Cutting tropolone into fragments: lower bounds in the Hubbard model

The molecule is C₇H₆O₂, with the SMILES O=C1C=CC=CC=C1O. Its nine heavy atoms, numbered in that order, have one π orbital each, and the nine bonds are 1–2–…–9 and 2–8. The Hamiltonian is H = −t Σ hᵢⱼ + Σ εᵢnᵢ + U Σ nᵢ↑nᵢ↓, where hᵢⱼ = Σσ (c†ᵢσ cⱼσ + h.c.) hops along a bond. Here t = 1 and U = 2, so energies are in units of t. The site energy εᵢ is −1 on oxygen 1, −3 on oxygen 9, and 0 elsewhere.

We bound E₀, the lowest energy of this finite lattice model with 10 π electrons, using interacting pieces of at most seven atoms.

Bounds are rounded outwards (lower ones down, upper ones up), unless marked “about”. Gaps and percentages come from the printed numbers.

From above, the best determinant found gives −11.682 and a Lanczos vector of spin 0 over 15,876 determinants gives E₀ ≤ −12.182, with a hopping energy of −10.1. For a lower bound, put xᵢ = nᵢ − 1 and qᵢ = xᵢ²/2. Since Σxᵢ = 1, the on-site terms equal 2Σqᵢ − x₁ − 3x₉ − 3, and any multiple μ(Σxᵢ − 1) can be subtracted. If H is cut into pieces, E₀ is at least the sum of their lowest eigenvalues, each taken over all electron numbers N and spins S (Anderson's bound).

Start with the heptagons with linking pieces. A linking piece is a bond that those rings miss, with its neighbours if that makes at most six. Each term is shared equally among those of the three pieces that contain it. Here μ = 0, which leaves a constant of −3.

piece | how many | N, S | energy ≥
−h₁₂ − (1/2)h₂₃ − (1/3)h₂₈ + 2q₁ + (2/3)(q₂ + q₈) + q₃ − x₁ | 1 | 4, 1 | −1.836
−(1/2)(h₂₃ + h₇₈) − (1/3)h₂₈ − (h₃₄ + h₄₅ + h₅₆ + h₆₇) + (2/3)(q₂ + q₈) + q₃ + q₇ + 2(q₄ + q₅ + q₆) | 1 | 6, 0 | −4.787
−(1/3)h₂₈ − (1/2)h₇₈ − h₈₉ + (2/3)(q₂ + q₈) + q₇ + 2q₉ − 3x₉ | 1 | 5, 1/2 | −3.183

So E₀ ≥ −3 − 1.836 − 4.787 − 3.183 = −12.806. The pieces' ground states disagree: ⟨h₂₈⟩ is 0.52 in {1, 2, 3, 8} but 1.20 in {2, 3, 4, 5, 6, 7, 8} (the trial state has 0.86), and ⟨q₈⟩ is 0.031 in {1, 2, 3, 8} but 0.223 in {2, 3, 4, 5, 6, 7, 8} (the trial state has 0.194). Moving a little of a term to the piece where it contributes the higher energy raises the sum.

The next table tunes the shares, then adds a free-electron piece that spans the whole graph (its minimum is −Σ|one-electron levels|), and then lets overlapping pieces trade terms Sᵢ·Sⱼ, xᵢxⱼ and longer hops that cancel in the sum. Each entry has its own tuned μ. A piece that lies inside a larger one is dropped.

pieces | how many | atoms in each | equal | tuned | free piece | trades | gap/hopping energy | seconds
bonds | 9 | 2 | −18.178 | −17.942 | −14.209 | −14.209 | 20% | 1.4
stars (an atom and its neighbours) | 7 | 3–4 | −13.615 | −13.076 | −13.014 | −12.949 | 7.6% | 1.6
connected triples | 11 | 3 | −14.319 | −13.702 | −13.283 | −13.216 | 10% | 2.5
heptagons with linking pieces | 3 | 4–7 | −12.724 | −12.422 | −12.418 | −12.314 | 1.3% | 52
connected sets of four | 14 | 4 | −14.164 | −12.927 | −12.872 | −12.524 | 3.4% | 12
bonds with all their neighbours | 7 | 4–6 | −13.624 | −12.821 | −12.776 | −12.395 | 2.1% | 10

For the heptagons with linking pieces, the three steps remove 56%, 1% and 19% of the equal shares' gap. Without the free piece, the tuned bonds do worse than simply dropping U, which gives about −17.83.

Here is a whole certificate on the heptagons with linking pieces, with the shares from the column “trades” rounded. Here μ = 0.22, which leaves a constant of −2.78. A piece's slack is its mean in the trial state less its bound.

piece | copies | N, S | energy ≥ | slack
−0.93h₁₂ − 0.04h₁₃ − 0.05h₁₈ − 0.37h₂₃ − 0.35h₂₈ + 0.05h₃₈ + 2q₁ + 1.7q₂ + 0.02(q₃ + q₈) − 1.2x₁ − 0.14x₂ + 0.06x₃ + 0.04x₈ + 0.02x₂x₃ + 0.04x₂x₈ − 0.01x₃x₈ + 0.14S₂·S₃ + 0.06S₂·S₈ + 0.02S₃·S₈ | 1 | 5, 1/2 | −1.594 | 0.037
−0.58h₂₃ − 0.04h₂₄ + 0.01h₂₅ + 0.02(h₂₆ + h₃₇) − 0.13h₂₇ − 0.44h₂₈ − 0.98h₃₄ − 0.01(h₃₅ + h₄₇ + h₅₈) − 0.09h₃₈ − (h₄₅ + h₅₆) + 0.03h₄₈ − 0.96h₆₇ − 0.05h₆₈ − 0.66h₇₈ + 0.28q₂ + 1.98q₃ + 2(q₄ + q₅ + q₆) + 1.88q₇ + 1.14q₈ − 0.21x₂ − 0.31x₃ − 0.22(x₄ + x₅) − 0.24x₆ − 0.4x₇ − 0.33x₈ − 0.02x₂x₃ + 0.03x₂x₇ − 0.08x₂x₈ + 0.01x₃x₈ + 0.07x₇x₈ − 0.14S₂·S₃ − 0.02(S₂·S₇ + S₃·S₈) − 0.06S₂·S₈ + 0.03S₇·S₈ | 1 | 7, 1/2 | −4.610 | 0.041
0.06h₂₇ − 0.11h₂₈ − 0.05(h₂₉ + h₇₉) − 0.22h₇₈ − 0.83h₈₉ + 0.02q₂ + 0.12q₇ + 0.84q₈ + 2q₉ + 0.03x₂ + 0.09x₇ − 0.04x₈ − 2.83x₉ − 0.03x₂x₇ + 0.04x₂x₈ − 0.07x₇x₈ + 0.02S₂·S₇ − 0.03S₇·S₈ | 1 | 5, 1/2 | −2.368 | 0.045
−0.07h₁₂ + 0.04(h₁₃ + h₂₄ + h₃₈) + 0.05(h₁₈ + h₂₉ + h₆₈ + h₇₉) − 0.05h₂₃ − 0.01h₂₅ − 0.02(h₂₆ + h₃₄ + h₃₇) + 0.07h₂₇ − 0.1h₂₈ + 0.01(h₃₅ + h₄₇ + h₅₈) − 0.03h₄₈ − 0.04h₆₇ − 0.12h₇₈ − 0.17h₈₉ − 0.02x₁ + 0.1x₂ + 0.03x₃ + 0.02x₆ + 0.09x₇ + 0.11x₈ − 0.39x₉ | 1 | free | −1.002 | 0.048

So E₀ ≥ −2.78 − 1.594 − 4.610 − 2.368 − 1.002 = −12.354. The slacks add up to 0.171, which is this certificate's gap up to rounding, and 28% of that lies in the free piece. The best entry in the table of all the cuts gives −12.314 ≤ E₀ ≤ −12.182.